First hole band in a continuum model of alternately twisted trilayer MoSe₂ at 4.5°

Take a moiré period of 4.2 nm and a mass of 0.6 mₑ, rounded so that a wave p = (h, j), in reciprocal vectors 60° apart, costs 189|p|² = 189(h² + hj + j²) meV. Summing over g = (1, 0), (−1, 1), (0, −1), and with illustrative couplings, one valley's holes see −16 Σ cos(g·r + 108°) in layer 1, −32 Σ cos(g·r − 108°) in layer 2 and −16 Σ cos(g·r + 108°) in layer 3. Tunnelling out of layer 2 multiplies by −6 Σ exp(iq·r), over q = (−1/3, −1/3), (2/3, −1/3), (−1/3, 2/3). Bloch vector k has p = k + G + K in layers 1 and 3 and k + G − K in layer 2, with K = (1/3, 1/3). G is any reciprocal vector. With bands E₁(k) ≤ E₂(k) ≤ …, bound the first one's width W and the gap Δ = min E₂ − max E₁, and test whether the band is topological.

Bounds not marked as approximate are rounded outwards (lower ones down, upper ones up), scaled squared distances up and margins down. Percentages and bounds on W and Δ come from the printed numbers.

The potential is at least −94 and the tunnelling at most 25.5 in norm, so H ≥ 189|p|² − 119.5. Using that on the waves beyond a cutoff, in the Schur complement, gives a lower matrix to set against Ritz's. At Γ and ±K, combine each wave with its turns by 120°, which takes (1, 0) to (−1, 1), and by 240°, weighted by 1, ωᵐ and ω²ᵐ, with ω = exp(2πi/3). H conserves this rotation index m, and the waves with |p|² ≤ 1/3 give these small matrices:

k | m | layer: diagonal entry | size of coupling | lowest level ≤ | with more waves
Γ | 0 | 1: 63 − 16 cos 108° ≈ 67.94; 2: 63 − 32 cos 108° ≈ 72.89; 3: 63 − 16 cos 108° ≈ 67.94 | 12, 12 | 53.3 | [52.4, 52.5]
Γ | 1 | 1: 63 − 16 cos 228° ≈ 73.71; 2: 63 − 32 cos 228° ≈ 84.41; 3: 63 − 16 cos 228° ≈ 73.71 | 6, 6 | 69.1 | [65.5, 65.6]
Γ | 2 | 1: 63 − 16 cos 348° ≈ 47.35; 2: 63 − 32 cos 348° ≈ 31.70; 3: 63 − 16 cos 348° ≈ 47.35 | 6, 6 | 28.0 | [23.4, 23.5]
K | 0 | 1: 63 − 16 cos 108° ≈ 67.94; 2: 0; 3: 63 − 16 cos 108° ≈ 67.94 | 6√3, 6√3 | −3.0 | [−11.4, −11.3]
K | 1 | 1: 63 − 16 cos 348° ≈ 47.35; 3: 63 − 16 cos 348° ≈ 47.35 | 0 | 47.4 | [44.9, 45.0]
K | 2 | 1: 63 − 16 cos 228° ≈ 73.71; 3: 63 − 16 cos 228° ≈ 73.71 | 0 | 73.8 | [71.2, 71.3]
−K | 0 | 1: 0; 2: 63 − 32 cos 108° ≈ 72.89; 3: 0 | 6√3, 6√3 | −2.8 | [−4.9, −4.8]
−K | 1 | 2: 63 − 32 cos 348° ≈ 31.70 | – | 31.7 | [25.0, 25.1]
−K | 2 | 2: 63 − 32 cos 228° ≈ 84.41 | – | 84.5 | [78.7, 78.8]

In the whole zone |k| ≤ 1/√3, and one lower matrix serves for all levels below 47 if the omitted waves lie higher:

waves | omitted waves at least | upper − lower for E₁ and E₂ at the corners
36 | 189(√(13/3) − 1/√3)² − 119.5 ≈ 308 | up to about 0.18
63 | 189(√(19/3) − 1/√3)² − 119.5 ≈ 591 | up to about 0.0090

The rotations and a mirror with complex conjugation leave 1/6 of the zone, a triangle with corners Γ = (0, 0), K′ = (2/3, −1/3) and K = (1/3, 1/3) (K′ is equivalent to −K). Cut it into cells, and let μ ≤ E₁ be the lower matrix's least eigenvalue. For any point c, μ − 189|k − c|² is concave in k, so its least value at the corners bounds the whole cell. With rounded entries, four triangles give E₁ ≥ −15.4:

corners | μ there | c | 189 × squared distance to c | least difference
Γ, (1/3, −1/6), (1/6, 1/6) | 23.4, 8.5, 1.6 | (0.21, 0.07) | 12.1, 8.0, 1.4 | 0.2
(1/6, 1/6), (1/3, −1/6), K | 1.6, 8.5, −11.4 | (0.33, 0.19) | 5.9, 23.9, 4.0 | −15.4
(1/3, −1/6), (1/2, 0), K | 8.5, −0.2, −11.4 | (0.33, 0.19) | 23.9, 6.2, 4.0 | −15.4
(1/3, −1/6), K′, (1/2, 0) | 8.5, −4.9, −0.2 | (0.61, −0.22) | 12.3, 1.9, 6.9 | −7.1

From above, freeze each cell's lowest state at its centre. Its energy is convex in k, so the corners prove E₁ ≤ 31.0:

corners | frozen state's energy there
Γ, (1/6, −1/12), (1/6, 1/6) | 31.0, 23.2, 9.3
(1/6, −1/12), (1/3, −1/6), (1/6, 1/6) | 22.5, 17.1, 10.6
(1/6, 1/6), (1/3, −1/6), K | 2.3, 28.4, −8.1
(1/3, −1/6), K′, K | 14.4, 13.5, 21.6

E₂ is bounded from below like E₁, after adding to the lower matrix a large multiple of the projector on the centre's lowest state, which has rank one. Conversely, E₁ ≤ −11.372 at K, E₁ ≥ 23.446 at Γ and E₂ ≤ −2.166 at K′, so Δ ≤ −25.612 and W ≥ 34.818. The slack is the distance to that, as a share of it. Now bisect the worst cell repeatedly, each half keeping its parent's bound if that is better. Here the corner values and distances aren't rounded.

triangles, at most | min E₁ ≥ | max E₁ ≤ | min E₂ ≥ | W ≤ | slack | time
4 | −15.4 | 31.0 | −2.9 | 46.4 | 33% | 0.1 s
16 | −11.380 | 23.484 | −2.167 | 34.864 | 0.13% | 0.6 s

So 34.818 ≤ W ≤ 34.864 and −25.651 ≤ Δ ≤ −25.612 meV. The bands overlap in energy, so these bounds don't show that band 1 is separate, or decide its Chern number.

As the tunnelling varies from its 6 meV, these are the lowest state's m and the least margin by which it lies below the next:

tunnelling | Γ | K | −K
2 | 2, by 20 | 0, by 55 | 0, by 0.30
5 | 2, by 21 | 0, by 55 | 0, by 1.8
12 | 2, by 17 | 0, by 60 | 0, by 9.9
30 | 0, by 13 | 0, by 79 | 0, by 47

So bands 1 and 2 touch at Γ between 12 and 30.